Building Bazley's bound for ¹Σ⁺, ³Σ⁺ and ³Π in FLi¹⁰⁺ at R = 0.3 bohr

Two electrons move in the continuum around fixed nuclei: F and Li are a distance R apart, where R = 0.3. In atomic units Ĥ = h₁ + h₂ + 1/r₁₂, with h = −∇²/2 − 9/r_F − 3/r_Li. Energies omit the nuclear repulsion, 27/0.3 = 90. The point group is C∞v, of whose rotations about the z axis only multiples of 45° are used to sort the states. In each of the sectors ¹Σ⁺ (totally symmetric), ³Σ⁺ and ³Π (transforming like x), the levels are E₀ ≤ E₁ ≤ …, with each multiplet counted once. Which configurations carry the lower bound on E₀?

Bounds are rounded outwards (lower ones down, upper ones up). Gaps and percentages come from the printed numbers.

The states of h below −6.2 are counted by the eigenvalues above 1 of its Birman–Schwinger kernel. Expanding that in 1300 Sturmians, with a bound on the rest, shows that eigenvalue number 15 is at most 0.875, so there are only 14: 6×σ + 3×π + δ. Gaussian orbitals |i⟩ approximate those, and 5×σ + 3×π + δ more, marked °, allow for correlation. Bounds on their residuals prove h ≥ Σ eᵢ|i⟩⟨i| − 6.2(1 − P), where P projects on all 27. These are the main ones used below, with their radius about the centre of charge, their mean inverse distance from each kind of centre (which shows where they sit) and their e:

orbital | √⟨r²⟩ | ⟨1/r_F⟩ | ⟨1/r_Li⟩ | e
1σ | 0.198 | 8.97 | 3.56 | −50.708
2σ | 0.419 | 3.21 | 4.42 | −20.731
1π | 0.506 | 2.63 | 2.26 | −16.321
3σ | 0.647 | 2.49 | 1.65 | −14.756
4σ | 1.1 | 1.37 | 1.62 | −8.620
2π | 0.93 | 1.35 | 1.38 | −8.093
3π | 1.2 | 1.22 | 1.11 | −7.502
6σ | 1.4 | 1.17 | 0.90 | −6.978
7σ° | 0.89 | 2.13 | 3.34 | −2.877
4π° | 1.0 | 1.87 | 1.56 | −2.680
8σ° | 0.99 | 2.21 | 1.57 | −2.091
9σ° | 0.63 | 2.95 | 4.99 | −0.185
10σ° | 0.34 | 6.16 | 4.53 | 23.567
6π° | 0.35 | 6.51 | 3.04 | 23.880
11σ° | 0.31 | 14.49 | 3.29 | 36.276

Without repulsion a configuration has its bare energy, the sum of its e. A state with an electron outside P is only known to lie above −50.708 − 6.2 = −56.908, a ceiling on every bound from these orbitals. Bazley's projection restores part of the repulsion: by Cauchy–Schwarz, 1/r₁₂ is at least the operator that is (Q r₁₂ Q)⁻¹ on a set Q of configurations and 0 elsewhere, so that replacement lowers every level. A bound is set either by an eigenvalue of the matrix inside Q or by something left outside. Q starts from the lowest configuration. Each later step adds the lowest one outside if that holds the bound down, and otherwise the one that gains most at that step. The first few give a certificate: with their bare energies D on a diagonal and a rounded matrix M ≥ Q r₁₂ Q, completing squares in D + M⁻¹ − x leaves as many negative ones as there are eigenvalues below x. That is done with the exact M⁻¹ and shown rounded, without terms under 0.0005, and rounding M and x can leave it a little below the table's row for the same configurations. The conclusions use each table's last row, and not these short certificates.

¹Σ⁺ has 11·12/2 (σ⊗σ) + 6·7/2 (π⊗π) + 2·3/2 (δ⊗δ) = 90 configurations. From above, 128 correlated Gaussians give −95.9322, which leaves 5.4838 to recover from bare (1σ)².

added to Q | its bare energy | bound set by | E₀ ≥ | recovered
(1σ)² | −50.708 − 50.708 = −101.416 | Q's matrix | −97.278 | 75.5%
1σ 3σ | −50.708 − 14.756 = −65.464 | Q's matrix | −97.167 | 77.5%
1σ 11σ° | −50.708 + 36.276 = −14.432 | Q's matrix | −97.061 | 79.4%
1σ 2σ | −50.708 − 20.731 = −71.439 | Q's matrix | −96.990 | 80.7%
1σ 8σ° | −50.708 − 2.091 = −52.799 | Q's matrix | −96.922 | 82.0%
1σ 6σ | −50.708 − 6.978 = −57.686 | Q's matrix | −96.825 | 83.7%
1σ 9σ° | −50.708 − 0.185 = −50.893 | Q's matrix | −96.794 | 84.3%
all 90 |  | Q's matrix | −96.309 | 93.1%

For the first three, with x = −97.069:

rows of M | rows of M⁻¹, to four decimals | diagonal of D + M⁻¹ − x
0.242  −0.063  −0.036 | 4.3601  0.5026  0.6523 | 0.0131
−0.063  0.601  −0.042 | 0.5026  1.7399  0.3340 | 33.3449
−0.036  −0.042  0.273 | 0.6523  0.3340  3.8004 | 86.4374

The quadratic form is about 86.437(v₃ + 0.008v₁ + 0.004v₂)² + 33.344(v₂ + 0.015v₁)² + 0.0007v₁². Outside Q nothing is below 1σ 2σ at −71.439, so E₀ ≥ −97.069, against the table's −97.061.

³Σ⁺ has 11·10/2 (σ⊗σ) + 6·5/2 (π⊗π) + 2·1/2 (δ⊗δ) = 71 configurations. From above, 256 correlated Gaussians give −68.9749, which leaves 2.4641 to recover from bare 1σ 2σ.

added to Q | its bare energy | bound set by | E₀ ≥ | recovered
1σ 2σ | −50.708 − 20.731 = −71.439 | Q's matrix | −69.313 | 86.3%
1σ 4σ | −50.708 − 8.620 = −59.328 | Q's matrix | −69.265 | 88.2%
1σ 7σ° | −50.708 − 2.877 = −53.585 | Q's matrix | −69.205 | 90.7%
1σ 10σ° | −50.708 + 23.567 = −27.141 | Q's matrix | −69.181 | 91.6%
2σ 3σ | −20.731 − 14.756 = −35.487 | Q's matrix | −69.161 | 92.4%
2σ 10σ° | −20.731 + 23.567 = 2.836 | Q's matrix | −69.146 | 93.1%
2σ 8σ° | −20.731 − 2.091 = −22.822 | Q's matrix | −69.133 | 93.6%
all 71 |  | Q's matrix | −69.006 | 98.7%

For the first three, with x = −69.21:

rows of M | rows of M⁻¹, to four decimals | diagonal of D + M⁻¹ − x
0.471  −0.108  −0.073 | 2.2449  0.3193  0.3130 | 0.0159
−0.108  1.018  −0.264 | 0.3193  1.1206  0.4024 | 11.0026
−0.073  −0.264  0.793 | 0.3130  0.4024  1.4238 | 17.0488

The quadratic form is about 17.049(v₃ + 0.018v₁ + 0.024v₂)² + 10.993(v₂ + 0.028v₁)² + 0.0013v₁². Outside Q nothing is below 1σ 3σ at −65.464, so E₀ ≥ −69.21, against the table's −69.205.

³Π has 11·6 (σ⊗π) + 6·2 (π⊗δ) = 78 configurations. From above, 256 correlated Gaussians give −64.7639, which leaves 2.2651 to recover from bare 1σ 1π.

added to Q | its bare energy | bound set by | E₀ ≥ | recovered
1σ 1π | −50.708 − 16.321 = −67.029 | Q's matrix | −65.090 | 85.6%
1σ 3π | −50.708 − 7.502 = −58.210 | Q's matrix | −65.029 | 88.3%
1σ 4π° | −50.708 − 2.680 = −53.388 | Q's matrix | −64.956 | 91.5%
1σ 6π° | −50.708 + 23.880 = −26.828 | Q's matrix | −64.931 | 92.6%
1π 3σ | −16.321 − 14.756 = −31.077 | Q's matrix | −64.914 | 93.4%
1σ 2π | −50.708 − 8.093 = −58.801 | Q's matrix | −64.904 | 93.8%
3σ 6π° | −14.756 + 23.880 = 9.124 | Q's matrix | −64.898 | 94.1%
all 78 |  | Q's matrix | −64.790 | 98.8%

For the first three, with x = −64.963:

rows of M | rows of M⁻¹, to four decimals | diagonal of D + M⁻¹ − x
0.517  −0.141  −0.089 | 2.0918  0.3610  0.3433 | 0.0258
−0.141  1.126  −0.325 | 0.3610  1.0558  0.4245 | 7.8088
−0.089  −0.325  0.884 | 0.3433  0.4245  1.3219 | 12.8969

The quadratic form is about 12.897(v₃ + 0.027v₁ + 0.033v₂)² + 7.795(v₂ + 0.045v₁)² + 0.0010v₁². Outside Q nothing is below 1σ 2π at −58.801, so E₀ ≥ −64.963, against the table's −64.956.

Taking out of the full Q every configuration with an orbital of one symmetry lowers the bounds by:

orbitals | ¹Σ⁺ | ³Σ⁺ | ³Π
σ | 5.107 (to bare (1σ)²) | 2.433 (to bare 1σ 2σ) | 2.239 (to bare 1σ 1π)
π | 0.181 | 0.029 | 2.239 (to bare 1σ 1π)
δ | 0.002 | under 0.001 | 0.028

The full bounds took 9.3 s. In the vector that attains each (uncertified), the slack comes from the projected repulsion and from replacing h by e. Those two parts reach from the unrounded bound up to that vector's own true energy, and so need not add up to the gap to the Gaussians' upper bound. That gap is also given relative to the ionization energy (the ion's ground energy, from a separate trial function, less this level's upper bound: −50.706 + 95.932 = 45.226 for ¹Σ⁺, −50.706 + 68.974 = 18.268 for ³Σ⁺, −50.706 + 64.763 = 14.057 for ³Π).

sector | leading weights | true − projected repulsion | ⟨h₁ + h₂⟩ − bare | gap
¹Σ⁺ | (1σ)² 0.998, 1σ 3σ 0.00069, 1σ 2σ 0.00053 | 5.3988 − 5.0156 = 0.3832 | 0.0087 | 0.3768 (0.83%)
³Σ⁺ | 1σ 2σ 0.997, 1σ 4σ 0.0012, 1σ 7σ° 0.00055 | 2.4200 − 2.3928 = 0.0272 | 0.0095 | 0.0311 (0.17%)
³Π | 1σ 1π 0.995, 1σ 3π 0.0030, 1σ 4π° 0.0010 | 2.2093 − 2.1857 = 0.0236 | 0.0063 | 0.0261 (0.19%)